The ground-state spin of Cr₁₅ as a 15-site fragment of the face-centred cubic lattice

All 15 sites are Cr³⁺ (s = 3/2). H = Σ J Sᵢ·Sⱼ over 24 bonds (model values, cm⁻¹):
J = 4 on 1–5, 1–7, 2–6, 2–9, 3–7, 3–10, 4–9, 4–11, 5–7, 5–8, 5–12, 6–8, 6–9, 6–13, 7–10, 7–12, 7–14, 8–10, 8–11, 9–11, 9–13, 9–15, 10–14, 11–15
Without diagonalizing, which total spin from 1/2 to 45/2 has the least energy E(S)? M is the total Sᶻ.

Bounds are rounded outwards (lower ones down, upper ones up). Differences and the percentage come from the printed bounds.

Lieb–Mattis fails on the loop 1–5–7–1, with its 3 antiferromagnetic bonds. A best collinear state turns 5, 6, 7, 9, 10, 11 down and frustrates 5–7, 6–9, 7–10, 9–11, for an energy −216 + 2×36 = −144 and |M| = 9/2.

S(A) sums the spins on the sites A, and a ⊗ b → c gives the sizes of two spins and of their sum. In a coupled state Sᵢ acts as gᵢS(A) (projection theorem), with g = 1 at first. Joining A to B adds the energy K times the product S(A)·S(B), where K = Σ J gᵢgⱼ over the bonds between them:
  Align S(1,3,12,14) to 6: g = 1/4.
  Align S(2,4,13,15) to 6: g = 1/4.
  Align S(5,10) to 3: g = 1/2.
  Align S(6,11) to 3: g = 1/2.
  S(1,3,12,14) with S₇, 6 ⊗ 3/2 → 9/2: product (24.75 − 42 − 3.75)/2 = −10.5, K = 4×4×(1/4) = 4, energy −42; g scales by (42 − 10.5)/24.75 = 14/11 and −3/11.
  S(2,4,13,15) with S₉, 6 ⊗ 3/2 → 9/2: product (24.75 − 42 − 3.75)/2 = −10.5, K = 4×4×(1/4) = 4, energy −42; g scales by (42 − 10.5)/24.75 = 14/11 and −3/11.
  S(2,4,9,13,15) with S₈, 9/2 ⊗ 3/2 → 6: product (42 − 24.75 − 3.75)/2 = 6.75, K = 0, energy 0; g scales by (24.75 + 6.75)/42 = 3/4 and 1/4.
  S(2,4,8,9,13,15) with S(6,11), 6 ⊗ 3 → 3: product (12 − 42 − 12)/2 = −21, K = 4×4×(21/88)×(1/2) + 2×4×(1/4)×(1/2) + 2×4×(−9/44)×(1/2) = 23/11, energy −483/11; g scales by (42 − 21)/12 = 7/4 and −3/4.
  S(1,3,7,12,14) with S(2,4,6,8,9,11,13,15), 9/2 ⊗ 3 → 15/2: product (63.75 − 24.75 − 12)/2 = 13.5, K = 0, energy 0; g scales by (24.75 + 13.5)/63.75 = 3/5 and 2/5.
  S(1,2,3,4,6,7,8,9,11…15) with S(5,10), 15/2 ⊗ 3 → 9/2: product (24.75 − 63.75 − 12)/2 = −25.5, K = 4×4×(21/110)×(1/2) + 2×4×(−9/55)×(1/2) + 2×4×(7/40)×(1/2) = 173/110, energy −8823/220.
So min E ≤ −2×42 − 483/11 − 8823/220 < −168.01, with S = 9/2. A matrix-product state certifies E(9/2) ≤ −177.61. Any sector with a lower bound above that is out.

Split H − 16M into solvable pieces and their symmetry images, whose minima add up to a lower bound. M′ is a piece's own M:
  2 S₅·S₈ − 4M′ is least at 3/2 ⊗ 3/2 → 1: 2×(−2.75) − 4×1 = −9.5; likewise S₆·S₈, S₈·S₁₀ and S₈·S₁₁
  2 S₅·S(1,12) − 7M′ is least at 3/2 ⊗ 3 → 5/2: 2×(−3.5) − 7×(5/2) = −24.5; likewise S₆·S(2,13), S₁₀·S(3,14) and S₁₁·S(4,15)
  2 S₇·S(1,3,12,14) − 6.5M′ is least at 3/2 ⊗ 6 → 9/2: 2×(−10.5) − 6.5×(9/2) = −50.25; likewise S₉·S(2,4,13,15)
  2 S₈·S(5,6,10,11) is least at 3/2 ⊗ 6 → 9/2: 2×(−10.5) = −21
  S(1,5,7)² − 2.5M′ is least at spin 1/2: 0.75 − 2.5×(1/2) = −0.5 [8 images]
Bonds in several pieces get their full J: 2×2 = 4 on 1–5, 1–7, 5–7, 5–8 (and bonds equivalent by symmetry). The pieces' fields total 7 + 6.5 + 2.5 = 16 on 1, 2, 3, 4, 12, 13, 14, 15; 7 + 4 + 2×2.5 = 16 on 5, 6, 10, 11; 6.5 + 4×2.5 = 16.5 on 7, 9; 4×4 = 16 on 8. The field in excess on single spins costs at most 2×0.5×(3/2) = 1.5. Subtract the squares' s(s+1) terms, 90. The sum is −4×9.5 − 4×24.5 − 2×50.25 − 21 − 8×0.5 − 1.5 − 90 = −353, so at M = S, E(S) ≥ −353 + 16S. That reaches −177.61 at S ≈ 10.96, and excludes S ≥ 23/2.

A moment bound minimizes ⟨H⟩ requiring only ⟨O†O⟩ ≥ 0 for spin polynomials O of a given degree (at degree 3, scalars and vectors on connected sites), and that S² acts as S(S+1) in the moments used. Optimality adds two facts about a sector's lowest state: ⟨[H, Sᵢ·Sⱼ×Sₖ]⟩ = 0, and ⟨[O, [H, O]]⟩ ≥ 0 for O = Σ c Sᵢ·Sⱼ. Certified bounds on E(S) (costs are for S = 9/2), with a dash where one wasn't run:
S | multiplets | degree 1 (16 moments, <0.1 s) ≥ | degree 2 (382, 0.3 s) ≥ | + optimality (382, 0.6 s) ≥ | + degree 3 (1355, 3 s) ≥ | trial ≤
1/2 | 4,833,010 | −228.68 | −171.11 | – | – | –
3/2 | 8,976,188 | −231.66 | −173.06 | – | – | –
5/2 | 1.2×10⁷ | −234.29 | −174.95 | – | – | –
7/2 | 1.3×10⁷ | −236.67 | −176.80 | −176.59 | −175.69 | −175.37
9/2 | 1.3×10⁷ | −238.74 | −178.56 | −178.37 | −177.73 | −177.61
11/2 | 1.2×10⁷ | −239.97 | −176.03 | −175.65 | −174.07 | −173.50
13/2 | 1.0×10⁷ | −238.57 | −171.33 | – | – | –
15/2 | 7,884,800 | −235.29 | −165.03 | – | – | –
17/2 | 5,698,395 | −230.35 | −157.26 | – | – | –
19/2 | 3,832,570 | −223.86 | −148.08 | – | – | –
21/2 | 2,397,395 | −215.87 | −137.46 | – | – | –
The spins not listed are already excluded.

Degree 1 removes none; degree 2 removes S = 1/2 to 7/2 and 11/2 to 21/2. E(9/2) is enclosed to 0.12 cm⁻¹ (0.068% of 177.61). So the ground state has S = 9/2, as the collinear state suggests. The lowest level of another spin lies between −175.69 + 177.61 = 1.92 and −175.37 + 177.73 = 2.36 cm⁻¹ higher.

Uncertified mean ⟨Sᶻᵢ⟩ at M = S = 9/2 in the last relaxation (trial state in brackets): 1.22 (1.22) on {1,2,3,4,12,13,14,15}, −1.09 (−1.10) on {5,6,10,11}, −1.00 (−1.01) on {7,9}, 1.14 (1.14) on {8}. Over all sites they add up to M, apart from rounding.